Is there a gap in a qubit chain with the moves 010 ↔ 100 and 011 ↔ 110?

Each site of an infinite chain has the states |0⟩, |1⟩, and H = Σhᵢ, where hᵢ acts on 3 consecutive sites as P₁ + P₂ + P₃, with orthogonal projectors on
P₁: |010⟩ − |100⟩
P₂: 2|011⟩ − |110⟩
P₃: the span of |001⟩, |111⟩
Bound Δ, the infimum of the positive spectrum over all finite defects and domain walls between zero-energy states.

All bounds are rounded outwards (lower ones down, upper ones up). The percentage width comes from the printed bounds, as does the percentage after “at least”, which is rounded down.

The moves conserve the count N(1). Up to period 3, the repeating pattern on which no term acts is 0.

Upper bounds. H maps a finite defect in such patterns only to other shapes and positions of it, and any positive level among these is at least Δ (z is the Bloch phase per step, tried at ±1). A search of hundreds of defects for low levels gave this example:
- …000 1 000… only hops, in steps of 1. On it 2H = 4 − z − z⁻¹. At z = 1 this is 1.

On 4 sites, h₁+h₂ splits the strings on which it acts into connected classes:
0001: 1
0010 0100 1000: [[3,−1,0], [−1,2,−1], [0,−1,1]]/2, characteristic polynomial (x − 1)(4x² − 8x + 1), eigenvalues (2 − √3)/2, 1, (2 + √3)/2
0011 0110 1010 1100: [[18,−4,0,0], [−4,10,0,−4], [0,0,5,−5], [0,−4,−5,7]]/10, characteristic polynomial 50x⁴ − 200x³ + 247x² − 94x + 1, eigenvalues 0.0110, 0.714, 1.29, 1.99
0101 1001: [[1,−1], [−1,3]]/2, characteristic polynomial 2x² − 4x + 1, eigenvalues (2 − √2)/2, (2 + √2)/2
0111 1101: [[9,−2], [−2,1]]/5, characteristic polynomial 5x² − 10x + 1, eigenvalues (5 − 2√5)/5, (5 + 2√5)/5
1011 1110: [[4,−2], [−2,6]]/5, characteristic polynomial 5x² − 10x + 4, eigenvalues (5 − √5)/5, (5 + √5)/5
1111: 2

On 5 sites, h₁+h₂+h₃ has these classes:
00001: 1
00010 00100 01000 10000: [[3,−1,0,0], [−1,4,−1,0], [0,−1,2,−1], [0,0,−1,1]]/2, characteristic polynomial (x − 1)(2x³ − 8x² + 8x − 1), eigenvalues 0.145, 1, 1.40, 2.45
00011 00110 01010 01100 10010 10100 11000: [[18,−4,0,0,0,0,0], [−4,20,0,−4,0,0,0], [0,0,10,−5,−5,0,0], [0,−4,−5,15,0,0,−4], [0,0,−5,0,20,−5,0], [0,0,0,0,−5,10,−5], [0,0,0,−4,0,−5,7]]/10, eigenvalues 0.124, 0.666, 1.03, 1.44, …
00101 01001 10001: [[3,−1,0], [−1,4,−1], [0,−1,3]]/2, eigenvalues 1, 3/2, 5/2
00111 01101 10101 11001: [[28,−4,0,0], [−4,10,0,−4], [0,0,5,−5], [0,−4,−5,17]]/10, characteristic polynomial (x − 2)(25x³ − 100x² + 86x − 17), eigenvalues 0.286, 0.822, 2, 2.89
01011 01110 10011 10110 11010 11100: [[13,−4,−5,0,0,0], [−4,20,0,0,−4,0], [−5,0,23,−4,0,0], [0,0,−4,10,0,−4], [0,−4,0,0,7,−5], [0,0,0,−4,−5,17]]/10, eigenvalues 0.346, 0.792, 1.01, 1.99, …
01111 11011 11110: [[14,−2,0], [−2,5,−2], [0,−2,11]]/5, characteristic polynomial 25x³ − 150x² + 271x − 134, eigenvalues 0.805, 2.30, 2.90
10111 11101: [[9,−2], [−2,6]]/5, eigenvalues 1, 2
11111: 3

A short certificate, checked exactly, is M = 0.1{h₁,h₂} + 0.25{h₂,h₃} + 0.65{h₃,h₄} + 0.3{h₁,h₃} + 0.7{h₂,h₄} + {h₁,h₄} + ΣᵢΣ_P aᵢ(P) Pᵢ ≥ 0, where h = ΣP:
projector | a₁, a₂, a₃, a₄ | 1 − Σa
P₁ | 0.05, 0.2, 0.39, −0.06 | 0.42
P₂ | 0.05, 0.6, 0.05, −0.12 | 0.42
P₃ | 0.14, 0.24, 0.19, 0.01 | 0.42
The anticommutators have total weight 1 at each distance up to 3, as in H², and farther terms commute and have products ≥ 0. So the translates of M add up to at most H² − 0.42H, and Δ ≥ 0.42.

Lower bounds. Let εₘ be the least nonzero level of m consecutive terms with open ends. Terms more than 2 apart commute, so their products are ≥ 0, and ‖h‖ ≤ 1. Squaring the block and adding its translates, as Knabe did, then gives Δ ≥ (mεₘ − 2²)/(m − 2), which no length below makes positive. More flexibly, a semidefinite program makes Σᵢⱼhᵢhⱼ/(m − |i − j|) − γΣhᵢ/m + Y⊗1 − 1⊗Y ≥ 0 on the block, where Y acts on the excited states of m − 1 terms, within each class of strings that they connect. Over all translates Y cancels and only distant products are missing, so H² ≥ γH and Δ ≥ γ.
m | largest matrix | εₘ ≥ | in the class of | unknowns in Y | γ | seconds
3 | 7 | 0.1241 | 00011 | 27 | 0.544 | 0.07
4 | 13 | 0.1463 | 000010 | 86 | 0.989 | 0.1
5 | 24 | 0.1464 | 0000010 | 290 | 0.999999 | 0.1
6 | 46 | 0.1464 | 00000010 | – | not run | 0.02
7 | 86 | 0.1464 | 000000010 | – | not run | 0.04
8 | 166 | 0.1464 | 0000000010 | – | not run | 0.08
9 | 314 | 0.1464 | 00000000010 | – | not run | 0.3

What mattered at m = 5. Each version of that inequality is limited by a worst block state (uncertified), whose products at distance 0, 1, … add up to about the best γ, in units of its energy. With Y = 0 it has 37, 58, 4, 1, ≈0% of its energy on successive terms, whereas Y forces equal shares.
version | % of its energy in the leading parts of h | products by distance | γ
Y = 0 | P₁: 83, P₃: 17 | 1.000, −1.211, 0.199, ≈0, ≈0 | none
no products beyond distance 2 | P₃: 46, P₁: 33, P₂: 21 | 1.000, −0.340, −0.034 | 0.626
full | P₃: 100 | 1.000, ≈0, ≈0, ≈0, ≈0 | 0.999999

So 0.999999 ≤ Δ ≤ 1, a width of under 0.001% of the upper bound. The level ε₉ ≤ 0.1465, with 38, 57, 5, <1, ≈0, ≈0, ≈0, ≈0, ≈0% of its energy on successive terms, lies at least 85% below Δ: the ends put it inside the bulk gap.